Cutting an open chain of 15 sites into fragments: lower bounds in the Hubbard model

The 15 sites have one orbital each, and the 14 bonds are 1–2–…–15. The Hamiltonian is H = −t Σ hᵢⱼ + U Σ nᵢ↑nᵢ↓, where hᵢⱼ = Σσ (c†ᵢσ cⱼσ + h.c.) hops along a bond. Here t = 1 and U = 8, so energies are in units of t.

We bound E₀, the lowest energy of this finite lattice model with 14 electrons, using interacting pieces of at most four sites.

Bounds are rounded outwards (lower ones down, upper ones up). Gaps and percentages come from the printed numbers.

From above, the best determinant found, with Sᶻ = 1, gives −4.404 and a matrix-product state of bond dimension 200 gives E₀ ≤ −6.299, with a hopping energy of −10.1. For a lower bound, put xᵢ = nᵢ − 1 and qᵢ = xᵢ²/2. Since Σxᵢ = −1, the on-site terms equal 8Σqᵢ − 4, and any multiple μ(Σxᵢ + 1) can be subtracted. If H is cut into pieces, E₀ is at least the sum of their lowest eigenvalues, each taken over all electron numbers N and spins S (Anderson's bound).

Start with the bonds. Each term is shared equally among those of the 14 pieces that contain it. Here μ = −3.6, which leaves a constant of −0.4. Like pieces share a row.

piece | how many | N, S | energy ≥
−h₁₂ + 8q₁ + 4q₂ + 3.6x₁ + 1.8x₂ | 2 | 1, 1/2 | −0.705
−h₂₃ + 4(q₂ + q₃) + 1.8(x₂ + x₃) | 12 | 2, 0 | −0.829

So E₀ ≥ −0.4 − 2×0.705 − 12×0.829 = −11.758. The pieces' ground states disagree: ⟨q₂⟩ is 0.073 in {2, 3} but 0.275 in {1, 2} (the symmetry-averaged trial state has 0.048). Moving a little of a term to the piece where it contributes the higher energy raises the sum.

The next table tunes the shares, then adds a free-electron piece that spans the whole graph (its minimum is −Σ|one-electron levels|), and then lets overlapping pieces trade terms Sᵢ·Sⱼ, xᵢxⱼ and longer hops that cancel in the sum. Each entry has its own tuned μ. A piece that lies inside a larger one is dropped.

pieces | how many | sites in each | equal | tuned | free piece | trades | gap/hopping energy | seconds
bonds | 14 | 2 | −11.72 | −11.64 | −11.56 | −11.56 | 52% | 0.6
stars (a site and its neighbours) | 13 | 3 | −8.20 | −7.73 | −7.73 | −7.73 | 14% | 1.1
connected sets of four | 12 | 4 | −7.91 | −7.09 | −7.09 | −7.08 | 7.7% | 2.2

For the connected sets of four, the three steps remove 51%, 0% and 1% of the equal shares' gap.

Here is a whole certificate on the connected sets of four, with the shares from the column “tuned” rounded. Here μ = −2.65, which leaves a constant of −1.35. Two pieces are left with no terms. Copies are images under the twofold symmetry of H. A piece's slack is its mean in the symmetry-averaged trial state less its bound.

piece | copies | N, S | energy ≥ | slack
−(h₁₂ + h₂₃) − 0.45h₃₄ + 8(q₁ + q₂) + 5.75q₃ + 1.85q₄ + 2.65(x₁ + x₂) + 1.85x₃ + 0.75x₄ | 2 | 4, 0 | −0.943 | 0.079
−0.55h₃₄ − 0.95h₄₅ − 0.5h₅₆ + 2.25q₃ + 5.95q₄ + 5.9q₅ + 2.05q₆ + 0.8x₃ + 1.8x₄ + 1.9x₅ + 0.75x₆ | 2 | 4, 0 | −0.841 | 0.150
−0.05(h₄₅ + h₆₇) − 0.1h₅₆ + 0.2q₄ + 0.6(q₅ + q₆) + 0.25q₇ + 0.1(x₄ + x₇) + 0.2(x₅ + x₆) | 2 | 3, 1/2 | −0.101 | 0.029
−0.4h₅₆ − 0.7h₆₇ − 0.45h₇₈ + 1.5q₅ + 4.4q₆ + 4.5q₇ + 1.7q₈ + 0.55x₅ + 1.35x₆ + 1.45x₇ + 0.6x₈ | 2 | 4, 0 | −0.673 | 0.108
−0.25h₆₇ − 0.35h₇₈ − 0.2h₈₉ + 0.95q₆ + 2.45q₇ + 2.3q₈ + 0.8q₉ + 0.35x₆ + 0.8x₇ + 0.725x₈ + 0.3x₉ | 2 | 3, 1/2 | −0.341 | 0.059

So E₀ ≥ −1.35 − 2×0.943 − 2×0.841 − 2×0.101 − 2×0.673 − 2×0.341 = −7.148. The slacks of all copies add up to 0.850, which is this certificate's gap up to rounding, and 35% of that lies in the piece on {3, 4, 5, 6} and its image. The best entry in the table of all the cuts gives −7.08 ≤ E₀ ≤ −6.299.